A particle in a floor plan of eight rectangles

· · A ·
· · B C
D E F G
H · · ·

The columns are 4, 2, 1 and 2 wide, and the rows, from the top, 3, 2, 3 and 2 high. Bound the lowest eigenvalue λ of the continuum −∇² in the lettered region, with ψ = 0 on its walls. Where is the coarse lower bound's slack?

Bounds are rounded outwards (lower ones down, upper ones up). Gaps come from the printed bounds.

Enlarging the region lowers λ, so the enclosing 9×10 box gives λ ≥ π²(1/81 + 1/100) ≥ 0.2205. Rounding it into a disc of the same area 44 also lowers it (Faber–Krahn), so λ ≥ 2.4048²π/44 ≥ 0.4129. Along a wall-to-wall chord of length ℓ, the kinetic energy is at least π²/ℓ² per unit probability. Summed over the axis-parallel chords through a point, 1/ℓ² is 1/81 + 1/64 = 145/5184 in F; 1/81 + 1/25 = 106/2025 in D and G; 1/25 + 1/16 = 41/400 in H; 1/81 + 1/9 = 10/81 in E; 1/64 + 1/9 = 73/576 in B; 1/25 + 1/9 = 34/225 in C; and no less in A. So λ ≥ 145π²/5184 ≥ 0.2760.

The inscribed 4×5 rectangle DH gives λ ≤ 41π²/400 ≤ 1.012. A better trial state mixes the normalized ground states of three rectangles, each extended by zero: u₁ on DH (4×5, level 1.012), u₂ on DEFG (9×3, level 1.219) and u₃ on BCFG (3×5, level 1.492). Where they overlap, (∫uᵢuⱼ, ∫∇uᵢ·∇uⱼ) is (0.381, 0.198) for u₁u₂; (0.262, 0.136) for u₂u₃. These are rounded to the safe side, and ψ = 10u₁ + 6u₂ + u₃ has ∫ψ² ≥ 185.864 and ∫|∇ψ|² ≤ 171.968, so λ ≤ 0.9253.

Hersch's method gives each shared edge its own number p, and adds p∫ψ² over that edge to the energy on one side and −p∫ψ² on the other, which changes nothing in total. Each rectangle then separates into intervals with these Robin coefficients at their ends (∞ at walls), and λ is at least the lowest rectangle's level. The table gives each interval's two coefficients and its ground state, with rounded constants and coordinates measured within the rectangle, and adds up the exact levels, each rounded down.

rectangle | x ends: ground state | y ends: ground state | level ≥
A | (∞, ∞): sin(πx) | (−3.01, ∞): sinh(3.01(3−y)) | 9.869 − 9.061 = 0.808
B | (∞, −0.11): sin(1.50x) | (−1.21, 3.01): sinh(1.20(2−y) + 0.42) | 2.242 − 1.444 = 0.798
C | (0.11, ∞): sin(0.850(2−x)) | (−0.44, ∞): sin(0.296(2−y)) | 0.722 + 0.087 = 0.809
D | (∞, 0.48): sin(0.568x) | (0.37, ∞): sin(0.688(3−y)) | 0.322 + 0.473 = 0.795
E | (−0.48, 0.15): cosh(0.546(2−x) + 0.28) | (∞, ∞): sin(πy/3) | −0.298 + 1.096 = 0.798
F | (−0.15, 0.28): cos(0.290x + 0.48) | (∞, 1.21): sin(0.844y) | 0.084 + 0.712 = 0.796
G | (−0.28, ∞): sin(0.550(2−x)) | (∞, 0.44): sin(0.709y) | 0.302 + 0.502 = 0.804
H | (∞, ∞): sin(πx/4) | (∞, −0.37): sin(0.430y) | 0.616 + 0.185 = 0.801

Hence λ ≥ 0.795, set by D. Subdividing tightens this. Each row below uses the optimal p on its grid for the lower bound, and Rayleigh–Ritz with piecewise biquadratic functions for the upper one. Graded parts grow as 1:3:5:… from both ends.

parts per side | numbers p | functions | lower | upper | gap/upper | time
1 | 8 | 17 | 0.797 | 0.876 | 9.0% | 6 ms
2 equal | 48 | 97 | 0.815 | 0.862 | 5.5% | 10 ms
4 equal | 224 | 449 | 0.834 | 0.856 | 2.6% | 20 ms
8 equal | 960 | 1921 | 0.8444 | 0.8542 | 1.1% | 70 ms
8 graded | 960 | 1921 | 0.8486 | 0.8534 | 0.56% | 80 ms
16 graded | 3968 | 7937 | 0.8518 | 0.8532 | 0.16% | 0.4 s

The certificate's 0.795 closes 87% of the gap between Faber–Krahn's 0.4129 and the upper bound 0.8532.

With undivided rectangles, the best p makes all 8 levels equal, and their Lagrange multipliers act as probabilities. On the best trial state the 8 inequalities have a total slack of 0.8532 − 0.797 ≈ 0.056. The shares, uncertified, are:

rectangle | multiplier | trial probability | slack
D | 61.1% | 66.5% | 73.1%
H | 19.4% | 19.4% | 11.0%
E | 14.1% | 10.4% | 9.5%
F | 2.9% | 2.1% | 5.1%
G | 1.8% | 1.3% | 0.7%
B | 0.2% | 0.1% | 0.5%
the other two together | 0.5% | 0.2% | 0.1%